A four-state model of the π population of C4 in [CH₂CHCHCHO]⁻, bounded by hand

C₄H₅O⁻ is the planar all-trans zigzag CH₂–CH–CH–CH–O, numbered 1 to 5 in that order. Its chain bonds lie in the yz plane at ±30° to +y, with the even atoms towards +z, and all its angles are 120°. It has C1–C2 = 1.38, C2–C3 = 1.43, C3–C4 = 1.41, C4–O5 = 1.26 and C–H = 1.09 Å. Take the Coulomb Hamiltonian Ĥ of 6 π electrons (32 more are frozen) in 5 orbitals: π₁² π₂² π₃² of Hartree–Fock (RHF) in cc-pVDZ, and the 2 virtual π combinations closest to the STO-3G space. A is the π population of C4, the number of electrons in its atomic orbital. Atomic orbitals are the valence STO-3G functions, projected on the active orbitals and Löwdin-orthogonalized.

Keep only the RHF determinant Φ and the normalized parts π₃² → π₄² of ĤΦ, π₁ → π₄ of AΦ and π₂² → π₄² of ĤΦ. In that order, rounding defines a finite model. With rows separated by semicolons, the energy above Φ's, in 0.01 Eh, is
H = [0, 6, 0, 7; 6, 61, 2, 9; 0, 2, 55, 5; 7, 9, 5, 87],
and A = 0.8093 + 0.01B, with
B = [0, 0, 47, 0; 0, 54, 0, 0; 47, 0, −2, 0; 0, 0, 0, 62].
Enclose ⟨B⟩ in the lowest eigenvector ψ of H, whose eigenvalue is E₀. Bounds are rounded outwards.

The bounds on s² and 2sΔ, and the second proof's energy U, are rounded up before they are used. Widths and the percentage come from the printed numbers.

Without its first row and column, H has Gershgorin discs that start at 61 − 2 − 9 = 50, 55 − 2 − 5 = 48 and 87 − 9 − 5 = 73. By interlacing, its second eigenvalue is at least β = 48. The discs of B give −49 ≤ B ≤ 62. A trial vector with mean energy U and variance σ² is within an angle of ψ whose sine s obeys s² ≤ σ²/(σ² + (β − U)²). If B has mean b and variance Δ² in it, splitting ψ along and across it gives b − 2sΔ − s²(b + 49) ≤ ⟨B⟩ ≤ b + 2sΔ + s²(62 − b).

Φ itself has U = b = 0, σ² = 6² + 7² = 85 and Δ² = 47² = 2209. So s² ≤ 85/(85 + 48²) ≈ 0.0356, 2sΔ ≤ 17.8, and ⟨B⟩ lies in [−20, 21].

First-order perturbation theory gives (1, −6/61, 0/55, −7/87), and 20 times that rounds to v = (20, −2, 0, −2). Then v·v = 408, Hv = (−26, −20, −14, −52) and Bv = (0, −108, 940, −124), so U = −376/408 ≈ −0.92157, σ² = 3976/408 − U² ≈ 8.8958, b = 464/408 ≈ 1.137 and Δ² = 910640/408 − b² ≈ 2231. So s² ≤ 8.8958/(8.8958 + 48.922²) ≈ 0.00371, 2sΔ ≤ 5.76, and ⟨B⟩ lies in [−5, 8].

Correcting each entry but the first by its residual over H_ii − U gives (20, −2 + 21.8/61.9, 14/55.9, −2 + 53.8/87.9), and 5 times that rounds to v = (100, −8, 1, −7). Then v·v = 10114, Hv = (−97, 51, 4, 24) and Bv = (47, −432, 4698, −434), so U = −10272/10114 ≈ −1.015622, σ² = 12602/10114 − U² ≈ 0.21451, b = 15892/10114 ≈ 1.571 and Δ² = 22448393/10114 − b² ≈ 2217. So s² ≤ 0.21451/(0.21451 + 49.016²) ≈ 8.93×10⁻⁵, 2sΔ ≤ 0.890, and ⟨B⟩ lies in [0.6, 2.5].

A second proof needs no gap. If H + λB − L is positive, its mean in ψ gives λ⟨B⟩ ≥ L − E₀ ≥ L − U, with U = −1.0156 from the last v. Each L is just under the lowest eigenvalue of H + λB, found numerically, at the best of 12 round λ of each sign. For λ = 0.01 and L = −1.0069 that matrix is [1.0069, 6, 0.47, 7; 6, 62.5469, 2, 9; 0.47, 2, 55.9869, 5; 7, 9, 5, 88.6269]. Eliminating from the last row up, exactly but shown rounded, leaves [0.45402, 5.28915, 0.07509; 5.28915, 61.63296, 1.49225; 0.07509, 1.49225, 55.70482], then [0.45392, 5.28714; 5.28714, 61.59298], and finally 0.45392 − 5.28714²/61.59298 ≈ 7×10⁻⁵. All pivots are positive, so ⟨B⟩ ≥ (−1.0069 + 1.0156)/0.01 = 0.87.

For λ = −0.01 and L = −1.0387 that matrix is [1.0387, 6, −0.47, 7; 6, 61.4987, 2, 9; −0.47, 2, 56.0587, 5; 7, 9, 5, 87.4187]. Eliminating from the last row up, exactly but shown rounded, leaves [0.47818, 5.27933, −0.87037; 5.27933, 60.57212, 1.48524; −0.87037, 1.48524, 55.77272], then [0.4646, 5.30251; 5.30251, 60.53257], and finally 0.4646 − 5.30251²/60.53257 ≈ 0.0001. All pivots are positive, so ⟨B⟩ ≤ (−1.0387 + 1.0156)/(−0.01) = 2.31.

The second proof's interval is 1.3 times narrower than the first proof's best. Together they put ⟨B⟩ in [0.87, 2.31], and this model's ⟨A⟩ in [0.818, 0.8324]. Diagonalization (uncertified) gives E₀ = −1.0187, a second eigenvalue of 54.2 against β = 48, and ⟨B⟩ = 1.588, of whose size the width is 91%. With all ¹A′ states of these orbitals, ⟨A⟩ would be 0.874; the bounds cover neither the truncation nor the rounding.